Casimir inequalities for a spin-1 Heisenberg strip with four sites, two pentagons and one hexagon per cell

Each cell n ∈ ℤ has spins aₙ, bₙ, cₙ and dₙ of length 1 (ħ = 1), and

H = Σₙ [3 (aₙ·bₙ + cₙ·bₙ₊₁ + dₙ·cₙ₊₁) + 2 (aₙ·cₙ + aₙ·dₙ + bₙ·aₙ₊₁)].

Bound the ground-state energy per cell, e, in exact rationals by adding angular momenta.

Bounds are rounded outwards (lower ones down, upper ones up). The gap and percentages come from the printed bounds.

Averaged over n, let x = ⟨aₙ·bₙ⟩, y = ⟨aₙ·cₙ⟩, z = ⟨aₙ·dₙ⟩, u = ⟨bₙ·aₙ₊₁⟩, v = ⟨cₙ·bₙ₊₁⟩ and w = ⟨dₙ·cₙ₊₁⟩, so that e = 3x + 2y + 2z + 2u + 3v + 3w. A block here is two groups of spins, with one coupling inside each and one between them. The pairs in a group of total length A add up to [A(A + 1) − Σs(s + 1)]/2, and groups of lengths A ≥ B have a scalar product in [−B(A + 1), AB]. A block's lowest level is a linear inequality on the means, and a linear program combines these.

Single bonds give x ≥ −2, y ≥ −2, z ≥ −2, u ≥ −2, v ≥ −2 and w ≥ −2, so e ≥ −6 − 4 − 4 − 4 − 6 − 6 = −30.

Blocks of three spins:
- a₁·(b₁ + d₁) ≥ −1×(2 + 1), so x + z ≥ −3 (the last optimum had −4).
- b₁·(a₁ + a₂) ≥ −1×(2 + 1), so x + u ≥ −3 (was −4).
- b₂·(c₁ + a₂) ≥ −1×(2 + 1), so x + v ≥ −3 (was −4).
- c₂·(d₁ + a₂) ≥ −1×(2 + 1), so y + w ≥ −3 (was −4).
- b₂·(c₁ + a₃) ≥ −1×(2 + 1), so u + v ≥ −3 (was −4).
- c₂·(d₁ + b₃) ≥ −1×(2 + 1), so v + w ≥ −3 (was −4).
Then e = 2(x + z) + (1/2)(x + u) + (1/2)(x + v) + 2(y + w) + (3/2)(u + v) + (v + w) ≥ −6 − 3/2 − 3/2 − 6 − 9/2 − 3 = −45/2 = −22.5. An optimal point is x = −3/2, y = −3/2, z = −3/2, u = −3/2, v = −3/2, w = −3/2.

Blocks of four spins:
- a₂·(b₁ + b₂ + c₂) ≥ −1×(3 + 1), so x + y + u ≥ −4 (was −9/2).
- a₂·(b₁ + b₂ + d₂) ≥ −1×(3 + 1), so x + z + u ≥ −4 (was −9/2).
- c₂·(d₁ + a₂ + b₃) ≥ −1×(3 + 1), so y + v + w ≥ −4 (was −9/2).
Then e = (x + y + u) + (x + z) + (x + z + u) + (y + v + w) + 2(v + w) ≥ −4 − 3 − 4 − 4 − 6 = −21. An optimal point is x = −2, y = −1, z = −1, u = −1, v = −1, w = −2. Such blocks of five or six gain nothing in x, y, z, u, v and w alone.

Bring in the uncoupled p = ⟨cₙ·aₙ₊₁⟩, q = ⟨aₙ·aₙ₊₁⟩ and r = ⟨cₙ·aₙ₊₂⟩, which must cancel in the end:
- With a₂ + b₂ of length 0, 1 or 2, (c₁ + a₃)·(a₂ + b₂) + 3 a₂·b₂ is at least 0 − 6 = −6, −3 − 3 = −6 or −6 + 3 = −3, so 3x + u + v + p + q ≥ −6.
- With c₁ + a₂ + a₃ of length 0, 1, 2 or 3, 3 b₂·(c₁ + a₂ + a₃) + c₁·a₂ + c₁·a₃ + a₂·a₃ is at least 0 − 3 = −3, −6 − 2 = −8, −9 + 0 = −9 or −12 + 3 = −9, so 3x + 3u + 3v + p + q + r ≥ −9.
- With a₁ + c₁ of length 0, 1 or 2, −a₂·(a₁ + c₁) + a₁·c₁ is at least 0 − 2 = −2, −1 − 1 = −2 or −2 + 1 = −1, so y − p − q ≥ −2.
- d₁·(a₁ + c₂) ≥ −1×(2 + 1), so z + w ≥ −3.
- c₁·a₃ ≤ 1×1, so r ≤ 1.
Then e = (1/2)(3x + u + v + p + q) + (1/2)(3x + 3u + 3v + p + q + r) + (y + v + w) + (y − p − q) + 2(z + w) − (1/2)r ≥ −3 − 9/2 − 4 − 2 − 6 − 1/2 = −20. An optimal point is x = −8/5, y = −6/5, z = −6/5, u = −1, v = −1, w = −9/5, p = 3/5, q = 1/5, r = 1.

Bring in the uncoupled t = ⟨aₙ·cₙ₊₁⟩, which must cancel in the end:
- With a₂ + c₂ of length 0, 1 or 2, −a₁·(a₂ + c₂) + a₂·c₂ is at least 0 − 2 = −2, −1 − 1 = −2 or −2 + 1 = −1, so y − q − t ≥ −2.
- With a₁ + c₂ of length 0, 1 or 2, 2 d₁·(a₁ + c₂) + a₁·c₂ is at least 0 − 2 = −2, −4 − 1 = −5 or −6 + 1 = −5, so 2z + 2w + t ≥ −5.
- With a₂ + a₃ of length 0, 1 or 2, −2 c₁·(a₂ + a₃) + a₂·a₃ is at least 0 − 2 = −2, −2 − 1 = −3 or −4 + 1 = −3, so −2p + q − 2r ≥ −3.
Then e = (1/2)(3x + u + v + p + q) + (1/2)(3x + 3u + 3v + p + q + r) + (3/4)(y + v + w) + (1/2)(y − p − q) + (3/4)(y − q − t) + (1/2)(z + w) + (3/4)(2z + 2w + t) + (1/4)(v + w) + (1/4)(−2p + q − 2r) ≥ −3 − 9/2 − 3 − 1 − 3/2 − 3/2 − 15/4 − 3/4 − 3/4 = −79/4 = −19.75. An optimal point is x = −7/4, y = −1, z = −5/4, u = −1/2, v = −5/4, w = −7/4, p = 1, q = 0, r = 1/2, t = 1.

All two-group blocks of up to six among seven consecutive spins (ordered a₁, b₁, c₁, d₁, a₂, …), with 24 unknowns, give e ≥ −18.5869 from 23 inequalities, a separate certificate that is not printed. The uncoupled p, q, r and t were picked with hindsight, by trying subsets of the means in this program's certificate.

From above, take products of blocks in which two groups at full length are coupled to their least total spin. The projection theorem gives the moments, and a bond between blocks has their product. Periods of 1 and 2 cells were searched.
- Single spins, repeated every cell: point a₁, c₁ up and b₁, d₁ down. Then x = −1, y = 1, z = −1, u = −1, v = −1 and w = −1, so e ≤ −11.
- Pairs, repeated every cell: couple a₁ with b₁ to a singlet, so that ⟨a₁·b₁⟩ = −2; likewise d₁ with c₂. Then x = −2, y = 0, z = 0, u = 0, v = 0 and w = −2, so e ≤ −12.
- Up to five spins, repeated every cell: couple d₁ + b₃ (spin 2) with c₂ + a₃ (spin 2) to a singlet, so that, for example, ⟨d₁·c₂⟩ = −3/2. Then x = −3/2, y = 0, z = 0, u = 0, v = −3/2 and w = −3/2, so e ≤ −27/2 = −13.5.

Numerically, locally translation-invariant density matrices on 7 spins certify e ≥ −18.261 (0.3 s for the best cluster tried), and a matrix-product state of bond dimension 32 certifies e ≤ −16.086 (3 s). The gap between the rational bounds −18.5869 (from all two-group blocks) and −27/2 is 5.09, about 32% of |e| ≈ 16.086.

The matrix-product state has x = −1.3849, y = −0.6103, z = −1.2006, u = −0.1318, v = −1.3056, w = −1.3765, p = 0.6347, q = −0.1138, r = 0.0682 and t = 0.5468 (uncertified). Its excess over −79/4, which includes its own error, is the sum of each inequality's slack times its multiplier:

inequality | slack | multiplier | product
3x + u + v + p + q ≥ −6 | 0.9288 | 1/2 | 0.4644
3x + 3u + 3v + p + q + r ≥ −9 | 1.1222 | 1/2 | 0.5611
y + v + w ≥ −4 | 0.7076 | 3/4 | 0.5307
y − p − q ≥ −2 | 0.8688 | 1/2 | 0.4344
y − q − t ≥ −2 | 0.9567 | 3/4 | 0.7175
z + w ≥ −3 | 0.4229 | 1/2 | 0.2115
2z + 2w + t ≥ −5 | 0.3926 | 3/4 | 0.2945
v + w ≥ −3 | 0.3179 | 1/4 | 0.0795
−2p + q − 2r ≥ −3 | 1.4804 | 1/4 | 0.3701

These products, from the rounded means, add up to 3.6637.

With coupling J on the x, v and w bonds, e = Jx + 2y + 2z + 2u + Jv + Jw. Keep to coupled pairs. Other blocks then matter too:
- a₂·(b₁ + c₂ + d₂) ≥ −1×(3 + 1), so y + z + u ≥ −4.

J | optimal x, y, z, u, v, w | e ≥
0 to 2 | −1, −1, −2, −1, −2, −1 | −8 − 4J
2 to 8 | −2, −1, −1, −1, −1, −2 | −6 − 5J